Building the Kantorovich potential of four electrons on 10 sites of a triangular lattice

A finite lattice model has four electrons, at most one per site. Along two unit vectors at 60°, the sites are A (1,0), B (2,0), C (0,1), D (1,1), E (2,1), F (0,2), G (1,2), H (2,2), J (0,3), K (1,3):

   A B
  C D E
   F G H
    J K

The gate-screened pair energy 200(1/r − 1/√(r² + 4)) is rounded to w = 111, 40, 29, 15, 11 at squared distances r² = 1, 3, 4, 7, 9. The mean occupations are ρ = A 0.6, B 0.4, C 0.6, D 0.4, E 0.2, F 0.6, G 0.4, H 0.2, J 0.4, K 0.2. A plan is a mixture of configurations (lists of occupied sites) with these means, and V is the least mean repulsion of any plan. No quantum state with these occupations has less.

The pair energies are
    B   C   D   E   F   G   H   J   K
A 111 111 111  40  40  29  15  15  11
B      40 111 111  29  40  29  15  15
C         111  29 111  40  15  29  15
D             111 111 111  40  40  29
E                  40 111 111  29  40
F                     111  29 111  40
G                         111 111 111
H                              40 111
J                                 111

Given any potential u on the sites, call a configuration's repulsion minus its sum of u its net energy. If c is the lowest of the 210 net energies, averaging gives V ≥ c + Σ u_i ρ_i. Start from the Hartree potential Σ_{j≠i} w_ij ρ_j, rounded: u = A 210, B 205, C 233, D 341, E 240, F 257, G 279, H 168, J 195, K 176. The lowest is AEFK, with c = 211 − 210 − 240 − 257 − 176 = −672, so V ≥ −672 + 944.8 = 272.8.

If every lowest configuration has at most k electrons in a set S, but ρ(S) > k, raising u on S by δ gains δ(ρ(S) − k), until a fuller configuration ties. Each step scans many sets for an S with a large gain. It lists the configurations that are lowest, then one that ties with them soonest and its present net energy.
1. S = ABCDFG has ρ = 3 but gets 2 from AEFK. BDFK has 3 there, at 335 − 205 − 341 − 257 − 176 = −644, so δ = 28. Now u = (238, 233, 261, 369, 240, 285, 307, 168, 195, 176), c = −728, V ≥ 300.8.
2. S = ACFJ has ρ = 2.2 but gets at most 2 from AEFK, BDFK. AEFJ has 3 there, at 275 − 238 − 240 − 285 − 195 = −683, so δ = 45. Now u = (283, 233, 306, 369, 240, 330, 307, 168, 240, 176), c = −818, V ≥ 309.8.
3. S = ABCFH has ρ = 2.4 but gets 2 from AEFJ, AEFK. BCFG has 3 there, at 371 − 233 − 306 − 330 − 307 = −805, so δ = 13. Now u = (296, 246, 319, 369, 240, 343, 307, 181, 240, 176), c = −844, V ≥ 315.
4. S = BDJ has ρ = 1.2 but gets at most 1 from AEFJ, AEFK, BCFG. BCGJ has 2 there, at 275 − 246 − 319 − 307 − 240 = −837, so δ = 7. Now u = (296, 253, 319, 376, 240, 343, 307, 181, 247, 176), c = −851, V ≥ 316.4.
5. S = ACK has ρ = 1.4 but gets 1 from AEFJ, BCFG, BCGJ. ACEJ has 2 there, at 253 − 296 − 319 − 240 − 247 = −849, so δ = 2. Now u = (298, 253, 321, 376, 240, 343, 307, 181, 247, 178), c = −853, V ≥ 317.2.
6. S = H has ρ = 0.2 but gets none from ACEJ, ADFK, AEFJ, BCFG, BCGJ. ADFH has 1 there, at 346 − 298 − 376 − 343 − 181 = −852, so δ = 1. Now u = (298, 253, 321, 376, 240, 343, 307, 182, 247, 178), c = −853, V ≥ 317.4.

The lowest configurations can now be mixed into ρ, and such a plan attains the bound:
probability | configuration | repulsion | sum of u
0.2 | ACEJ | 111 + 40 + 15 + 29 + 29 + 29 = 253 | 1106
0.2 | ADFH | 111 + 40 + 15 + 111 + 40 + 29 = 346 | 1199
0.2 | ADFK | 111 + 40 + 11 + 111 + 29 + 40 = 342 | 1195
0.2 | BCFG | 40 + 29 + 40 + 111 + 40 + 111 = 371 | 1224
0.2 | BCGJ | 40 + 40 + 15 + 40 + 29 + 111 = 275 | 1128
Hence V = 0.2·253 + 0.2·346 + 0.2·342 + 0.2·371 + 0.2·275 = 317.4, which is 155.32 below the mean field, Σ_{i<j} w_ij ρ_i ρ_j = 472.72. Relative to that 155.32, the gap was 29% initially, 11% after step 1, 1.5% after step 3 and 0.13% after step 5.

Other starting points would have given:
trial potential | u, rounded | lowest | V ≥ | gap
zero | 0, 0, 0, 0, 0, 0, 0, 0, 0, 0 | BCHJ | 168 | 96%
the Fermi–Amaldi potential, 3/4 of Σ_{j≠i} w_ij ρ_j | 158, 154, 175, 255, 180, 193, 210, 126, 147, 132 | AEFK | 257.6 | 39%
the potential of ρ less the one unit of charge nearest the site (its own first) | 166, 139, 189, 274, 152, 213, 213, 79, 129, 87 | AEFK | 299.4 | 12%